Zero-energy scattering off a soft barrier

(a) In three dimensions H = −∇² + V (ħ²/2m = 1), with V = 40/r for r < 1 and V = 0 beyond. The regular zero-energy solution with ℓ = 1 has the radial part r(1 − a/r³) outside. Enclose a.
(b) The regular zero-energy solution with ℓ = 2 has the radial part r²(1 − a/r⁵) outside. The rest is as in (a).

Bounds are rounded outwards (lower ones down, upper ones up). Gaps and percentages come from the rounded numbers as printed.

(a) Write that part as rf. Then f + Kf = 1, where K takes each rⁿ in Vf to ((n + 5)/3 − rⁿ⁺²)/((n + 2)(n + 5)). K is positive for the product (f, g) = (1/3)∫Vfg r⁴dr, and a = (1, (1 + K)⁻¹1). The Born terms are mₖ = (1, Kᵏ1).

m₀ = (1, 1) = 10/3. As K ≥ 0, a ≤ 10/3 < 3.3334.

K1 = 40/3 − 10r, so m₁ = (1, K1) = 400/9 − 80/3 = 160/9. Schwinger's a ≥ 2(1, g) − (g, (1 + K)g) with constant g gives a ≥ m₀²/(m₀ + m₁) = (10/3)²/(190/9) = 10/19 > 0.5263.

m₂ = (K1, K1) = 16000/27 − 6400/9 + 2000/9 = 2800/27. The same step on m₀ − a = (1, K(1 + K)⁻¹1) gives a ≤ m₀ − m₁²/(m₁ + m₂) = 10/3 − (160/9)²/(3280/27) = 30/41 < 0.7318.

K²1 = 1000/9 − 400r/3 + 40r², so m₃ = (K1, K²1) = 400000/81 − 208000/27 + 112000/27 − 16000/21 = 352000/567. With g spanned by 1 and K1, the matrix of 1 + K is M = [[190/9, 3280/27], [3280/27, 410800/567]], and b = (m₀, m₁) gives a ≥ b·M⁻¹b = 10/19 + (−80/57)²/(10160/399) = 230/381 > 0.6036.

m₄ = (K²1, K²1) = 10000000/243 − 6400000/81 + 1600000/27 − 1280000/63 + 8000/3 = 6376000/1701. Now the matrix of K + K² is M = [[3280/27, 410800/567], [410800/567, 7432000/1701]], and b = (m₁, m₂) gives a ≤ m₀ − b·M⁻¹b = 10/3 − [320/123 + (−2000/861)²/(2614000/54243)] = 810/1307 < 0.6198.

So 0.6036 ≤ a ≤ 0.6198, a gap of 2.6% of a itself. Numerically (uncertified) a ≈ 0.61339. On the same scale the lower bounds 0.5263 and 0.6036 miss it by 14% and 1.6%, and the upper bounds 3.3334, 0.7318 and 0.6198 by 443%, 19% and 1.0%. The partial sums of the Born series Σ(−1)ᵏmₖ are 3.33, −14.4, 89.3, −532 and 3217, and it diverges, since its terms have begun to grow.

(b) Write that part as r²f. Then f + Kf = 1, where K takes each rⁿ in Vf to ((n + 7)/5 − rⁿ⁺²)/((n + 2)(n + 7)). K is positive for the product (f, g) = (1/5)∫Vfg r⁶dr, and a = (1, (1 + K)⁻¹1).

m₀ = (1, 1) = 4/3. As K ≥ 0, a ≤ 4/3 < 1.3334.

K1 = 8 − 20r/3, so m₁ = (1, K1) = 32/3 − 160/21 = 64/21. Schwinger's a ≥ 2(1, g) − (g, (1 + K)g) with constant g gives a ≥ m₀²/(m₀ + m₁) = (4/3)²/(92/21) = 28/69 > 0.4057.

m₂ = (K1, K1) = 256/3 − 2560/21 + 400/9 = 496/63. The same step on m₀ − a = (1, K(1 + K)⁻¹1) gives a ≤ m₀ − m₁²/(m₁ + m₂) = 4/3 − (64/21)²/(688/63) = 436/903 < 0.4829.

K²1 = 112/3 − 160r/3 + 400r²/21, so m₃ = (K1, K²1) = 3584/9 − 48640/63 + 32000/63 − 64000/567 = 12032/567. With g spanned by 1 and K1, the matrix of 1 + K is M = [[92/21, 688/63], [688/63, 16496/567]], and b = (m₀, m₁) gives a ≥ b·M⁻¹b = 28/69 + (−400/1449)²/(24400/13041) = 572/1281 > 0.4465.

m₄ = (K²1, K²1) = 50176/27 − 40960/9 + 12800/3 − 1024000/567 + 128000/441 = 230912/3969. Now the matrix of K + K² is M = [[688/63, 16496/567], [16496/567, 315136/3969]], and b = (m₁, m₂) gives a ≤ m₀ − b·M⁻¹b = 4/3 − [256/301 + (−2000/8127)²/(2906000/1536003)] = 13756/30513 < 0.4509.

So 0.4465 ≤ a ≤ 0.4509, a gap of 0.98% of a itself. Numerically (uncertified) a ≈ 0.44954. On the same scale the lower bounds 0.4057 and 0.4465 miss it by 9.8% and 0.68%, and the upper bounds 1.3334, 0.4829 and 0.4509 by 197%, 7.4% and 0.30%. The partial sums of the Born series Σ(−1)ᵏmₖ are 1.33, −1.71, 6.16, −15.1 and 43.1, and it diverges, since its terms have begun to grow.